Choosing moments to bound the energy of 1,1-diphenylethylene in the Pariser–Parr–Pople model

The molecule is C₁₄H₁₂, with the SMILES C=C(c1ccccc1)c1ccccc1. Its 14 carbons, numbered in that order, have one π orbital each, and the 15 bonds are 1–2–…–8, 9–10–11–12–13–14, 2–9, 3–8 and 9–14. The Hamiltonian is H = −t Σ hᵢⱼ + U Σ nᵢ↑nᵢ↓ + Σ Vᵢⱼ(nᵢ − 1)(nⱼ − 1), where hᵢⱼ = Σσ (c†ᵢσ cⱼσ + h.c.) hops along a bond. Here t = 2.4 eV and U = 8 eV. The geometry is idealized as flat, with bonds of 1.4 Å, regular rings, radial bonds from the rings and 120° angles in the chains; 1–2–3–8 and 1–2–9–10 are trans. The last sum has each pair of atoms once. At r Å apart, Vᵢⱼ is the screened form U/(2√(1 + 0.6117r²)) rounded to 0.01 eV, which at the shortest distances gives 2.70 eV at 1.40 Å, 1.87 eV at 2.42 Å and 1.66 eV at 2.80 Å.

E₀ is the lowest energy of this finite lattice model with 14 π electrons. Which of 11 families of constraints raise a lower bound on it most cheaply?

Bounds are rounded outwards (lower ones down, upper ones up). Unless stated otherwise, gaps and percentages come from the printed numbers.

The Hückel levels are ±5.5374, ±4.8000, ±3.6853, ±2.4000 (three times) and ±1.3548 eV, so 14 free electrons close a shell below a gap of 2.7096 eV, at a total of −45.16 eV. With the interaction, the best determinant found, which breaks spin symmetry with |n↑ − n↓| up to 0.58, gives E₀ ≤ −26.206 eV, and a matrix-product state of bond dimension 200 gives E₀ ≤ −29.095 eV. Their difference, 2.889 eV, serves as the correlation energy.

A ground state makes the matrix ⟨A†B⟩ positive semidefinite for A, B in any list of operators, and has ⟨A†(Σnᵢ − 14)⟩ = 0, so the least ⟨H⟩ under these conditions is a lower bound. The first list has 1, cᵢσ, nᵢ, nᵢ↑nᵢ↓, cᵢ↑cᵢ↓, the spins Sᵢ and their adjoints. Averaging over spin rotations, particle–hole conjugation and the symmetry (3↔9, 4↔14, 5↔13, 6↔12, 7↔11, 8↔10) leaves 229 unknown moments, and the bound is −45.156 eV, which up to rounding is no better than dropping the interaction. No state has the optimal moments found. They make atom 2 empty, single and double with probabilities p₀ = 0.000, p₁ = 1.000 and p₂ = 0.000, for which Cauchy–Schwarz limits √(⟨h₁₂⟩² + ⟨h₂₃⟩² + ⟨h₂₉⟩²) to √(8p₁)(√p₀ + √p₂) = 0.00, yet they have √(1.685² + 0.752² + 0.752²) = 1.99.

At atom 2 the equations of motion are
  [c₂↑, H] = −2.4c₁↑ − 2.4c₃↑ − 2.4c₉↑ + 8n₂↓c₂↑ + φc₂↑,
  [n₂↓c₂↑, H] = 8n₂↓c₂↑ + φn₂↓c₂↑ − 2.4(n₂↓c₁↑ − S⁻₂c₁↓ + c†₁↓c₂↑c₂↓) − 2.4(n₂↓c₃↑ − S⁻₂c₃↓ + c†₃↓c₂↑c₂↓) − 2.4(n₂↓c₉↑ − S⁻₂c₉↓ + c†₉↓c₂↑c₂↓),
where φ = 2.7(n₁ − 1) + 2.7(n₃ − 1) + 2.7(n₉ − 1) + 1.87(n₄ − 1) + … is the potential of the other atoms.
They suggest some of these 11 candidates, each taken together with adjoints, spin-rotated images and i ↔ j:
- Hubbard operators: nᵢ↓cᵢ↑ on the 14 atoms
- hops: Σσ c†ᵢσ cⱼσ on the 15 bonds
- triplet pairs: cᵢ↑cⱼ↑ on the 15 bonds
- spin-dressed electrons: Sᶻᵢcⱼ↑ + S⁻ᵢcⱼ↓ on the 15 bonds
- charge-dressed electrons: nᵢcⱼ↑ on the 15 bonds
- pair-dressed holes: c†ⱼ↓cᵢ↑cᵢ↓ on the 15 bonds
- electron triples: cᵢ↑cᵢ↓cⱼ↑ on the 15 bonds
- spin-dressed Hubbard operators: Sᶻᵢ(nⱼ↓ − ½)cⱼ↑ + S⁻ᵢ(nⱼ↑ − ½)cⱼ↓ on the 15 bonds
- distant spin dressings: Sᶻᵢcₖ↑ + S⁻ᵢcₖ↓ on the 19 pairs i, k two bonds apart
- two-site density matrices: ρ ⪰ 0 on the 15 bonds
- three-site density matrices: ρ ⪰ 0 on the 19 connected triples

Each round tries every candidate left. The table gives the share of the remaining gap that it closes, and in brackets the moments that it adds. Of those that close at least 2% and a third of the round's largest share, the best per added moment is kept. A row ends when its family is kept. We stop after six rounds. Figures for sets whose bounds aren't printed use unrounded values.

candidate | round 1 | round 2 | round 3 | round 4 | round 5 | round 6
Hubbard operators | 81% (67) | 74% (59)
hops | 42% (202) | 31% (202) | 23% (202) | 8% (202) | 25% (192)
triplet pairs | 0% (56) | 0% (56) | 0% (56) | 0% (56) | 0% (46) | 0% (46)
spin-dressed electrons | 0% (194) | 38% (186) | 36% (276) | 34% (448)
charge-dressed electrons | 53% (194) | 35% (186) | 45% (276)
pair-dressed holes | 42% (177) | 21% (177) | 6% (267) | 21% (448) | 25% (620) | 32% (610)
electron triples | 0% (123) | 7% (115) | 0% (115) | 0.4% (105) | 0% (105) | 0% (105)
spin-dressed Hubbard operators | 0% (213) | 13% (205) | 25% (276) | 20% (448) | 15% (611) | 24% (611)
distant spin dressings | 0% (277) | 12% (277) | 9% (391) | 13% (633) | 21% (837) | 32% (818)
two-site density matrices | 28% (8)
three-site density matrices | 67% (355) | 54% (347) | 26% (328) | 9% (280) | 14% (232) | 25% (203)

round | added | moments | largest block | seconds for the kept set | E₀ ≥ | gap/correlation energy
1 | two-site density matrices | 237 | 9 | 0.3 | −40.700 | 402%
2 | Hubbard operators | 296 | 16 | 0.2 | −32.149 | 106%
3 | charge-dressed electrons | 572 | 32 | 0.5 | −30.774 | 58%
4 | spin-dressed electrons | 1020 | 48 | 2.0 | −30.211 | 39%
5 | hops | 1212 | 48 | 2.6 | −29.932 | 29%
6 | three-site density matrices | 1415 | 48 | 4.0 | −29.722 | 22%

The spin-dressed electrons work together with the two-site density matrices: they raise the bound by under 0.001 eV in round 1, but by 4.354 eV in round 2. Once the Hubbard operators are in, the gain from three-site density matrices falls from 6.271 eV to 0.781 eV. Leaving one family out of the final set multiplies its gap by 1.00 (two-site density matrices), 1.72 (Hubbard operators), 1.26 (charge-dressed electrons), 1.90 (spin-dressed electrons), 1.54 (hops) and 1.33 (three-site density matrices).

Here are some uncertified moments of the optima found, beside the symmetry-averaged trial state's. Spin correlations are left out where the energy needn't fix them yet.

moment | round 1 | round 2 | round 6 | trial state
⟨n₁↑n₁↓⟩ | 0.082 | 0.106 | 0.120 | 0.131
⟨n₂↑n₂↓⟩ | 0.082 | 0.157 | 0.169 | 0.170
⟨n₃↑n₃↓⟩ | 0.051 | 0.171 | 0.176 | 0.185
⟨n₄↑n₄↓⟩ | 0.063 | 0.152 | 0.159 | 0.171
⟨n₅↑n₅↓⟩ | 0.063 | 0.155 | 0.162 | 0.172
⟨h₁₂⟩ | 1.481 | 1.433 | 1.470 | 1.538
⟨h₂₃⟩ | 0.932 | 0.789 | 0.738 | 0.675
⟨h₃₄⟩ | 1.192 | 1.147 | 1.146 | 1.169
⟨h₃₈⟩ | 1.192 | 1.147 | 1.144 | 1.168
⟨h₄₅⟩ | 1.324 | 1.262 | 1.250 | 1.256
⟨S₁·S₂⟩ | – | – | −0.402 | −0.423
⟨S₂·S₃⟩ | – | – | −0.099 | −0.073
⟨S₃·S₄⟩ | – | – | −0.228 | −0.221
⟨S₃·S₈⟩ | – | – | −0.228 | −0.221

The mean occupations per one-electron orbital, each rounded on its own, are:

level | round 1 | round 2 | round 6 | trial state
−5.5374 | 1.990 | 1.979 | 1.963 | 1.958
−4.8000 | 1.998 | 1.972 | 1.959 | 1.954
−3.6853 | 1.995 | 1.950 | 1.936 | 1.932
−2.4000 | 2.000 | 1.899 | 1.892 | 1.910
−1.3548 | 1.985 | 1.760 | 1.793 | 1.846
1.3548 | 0.015 | 0.240 | 0.207 | 0.154
2.4000 | 0.0005 | 0.102 | 0.108 | 0.090
3.6853 | 0.005 | 0.050 | 0.064 | 0.068
4.8000 | 0.001 | 0.028 | 0.041 | 0.046
5.5374 | 0.010 | 0.021 | 0.037 | 0.042

With the multipliers checked in interval arithmetic, the families kept give −29.722 ≤ E₀ ≤ −29.095 eV. For the plain Hubbard model on the same graph, in units of t, here is the bracket with the first list and Hubbard operators, and the share of it that one more family closes.

model | Hubbard, U = 1t | Hubbard, U = 2t | Hubbard, U = 4t
E₀ ≤ | −15.557 | −12.789 | −8.735
E₀ ≥ | −15.704 | −13.291 | −9.949
hops | 0% | 0% | 0%
triplet pairs | 0% | 0% | 0%
spin-dressed electrons | 56% | 57% | 52%
charge-dressed electrons | 28% | 25% | 22%
pair-dressed holes | 12% | 10% | 8%
electron triples | 0% | 0% | 0%
spin-dressed Hubbard operators | 26% | 26% | 31%
distant spin dressings | 24% | 23% | 20%
two-site density matrices | 0% | 0% | 0%
three-site density matrices | 10% | 12% | 17%